Extinction rate of a population with infection, gap filling and erosion

Each site of an infinite chain is empty (0) or holds a particle (1). Strings of adjacent sites change as follows:
1 → 0 at rate 1
10 → 11 and 01 → 11 at rate 0.5 each
101 → 111 at rate 0.25
10 → 00 and 01 → 00 at rate 0.75 each
Bound the gap α above the empty state: the supremum of the rates at which the mean particle number decays exponentially from every finite start.

Bounds are rounded outwards (lower ones down, upper ones up). Percentages come from the printed bounds.

Let [w] count the occurrences of a pattern w, with * for any site, and let a prime denote the expected rate of change. Empty sites can be eliminated, as in [10] = [1] − [11]. Then
[1]′ = −1.5[1] + 0.5[11] + 0.25[1*1] − 0.25[111]
[11]′ = [1] − 4.5[11] + 1.5[1*1]
[1*1]′ = [11] − 5[1*1] + 0.5[111] + [1**1] + 0.5[1*11] + 0.5[11*1] − 0.5[1111]
[111]′ = [11] + 1.25[1*1] − 6.75[111] + 0.75[1*11] + 0.75[11*1]

Lower bounds. These equations need not close. It is enough to find a combination F, at least a multiple of the particle number, with F′ ≤ −γF in every finite configuration; then α ≥ γ.
- F = [1] has F′ = −1.5[1] + 0.5[11] + 0.25[1*1] − 0.25[111]. On the configurations 1, 11, 101, 111, 1001, 1011, 1101, 1111, −F′/F is 1.50, 1.25, 1.38, 1.17, 1.50, 1.25, 1.25, 1.13. In general −F′ − F = 0.25[01] + 0.25[001] ≥ 0, so α ≥ 1.
- F = 15[1] + [11] has F′ = −21.5[1] + 3[11] + 5.25[1*1] − 3.75[111]. On the configurations 1, 11, 101, 111, 1001, 1011, 1101, 1111, −F′/F is 1.43, 1.29, 1.26, 1.21, 1.43, 1.22, 1.22, 1.17. In general −F′ − 1.06F = 0.04[1] + 0.31[01] + 5.25[001] + 1.5[011] ≥ 0, so α ≥ 1.06.
- F = 30[1] + 4[11] + 5[1*1] − [111] = 30[1] + 4[11] + 5[101] + 4[111] has F′ = −41[1] + [11] − 12.75[1*1] + 1.75[111] + 5[1**1] + 1.75[1*11] + 1.75[11*1] − 2.5[1111]. On the configurations 1, 11, 101, 111, 1001, 1011, 1101, 1111, −F′/F is 1.37, 1.27, 1.46, 1.29, 1.28, 1.29, 1.29, 1.26. In general −F′ − 1.16F = 0.105[1] + 1.095[010] + 0.815[111] + 5[0001] + 1.55[0011] + 6.75[0101] + 6[0111] + 5.2[1010] ≥ 0, so α ≥ 1.16.

Upper bounds. Ending the process once its particles span more than 3 sites only speeds the decay. The shapes 1, 11, 101, 111 then have the generator G = [[−3.5,1,0,0], [3.5,−4.5,0,1], [5,0,−7.25,1.25], [0,3.5,1,−5.5]]. The vector f = (10, 19, 13, 20) has −Gf = (16, 30.5, 19.25, 30.5) ≤ 1.61f, so α ≤ 1.61. Widths 2, 4, 6, 9, 12 with f optimized give 2.07, 1.42, 1.321, 1.3061, 1.30542 (the last in 4 s).

An F with F′ ≥ −γF likewise gives α ≤ γ. Linear programs over the patterns up to each length, verified in integers, give:
length | α ≥ | α ≤ | seconds
1 | 1.00 | 1.50 | 0.2
2 | 1.06 | 1.342 | 0.2
3 | 1.18 | 1.3122 | 0.2
4 | 1.251 | 1.3065 | 0.2
5 | 1.285 | 1.30555 | 0.4
6 | 1.2983 | 1.30542 | 0.8
8 | 1.30456 | 1.30540 | 17

So 1.30456 ≤ α ≤ 1.30540, a width of 0.064% of the upper bound. Counts of single sites reach 77% of the upper bound.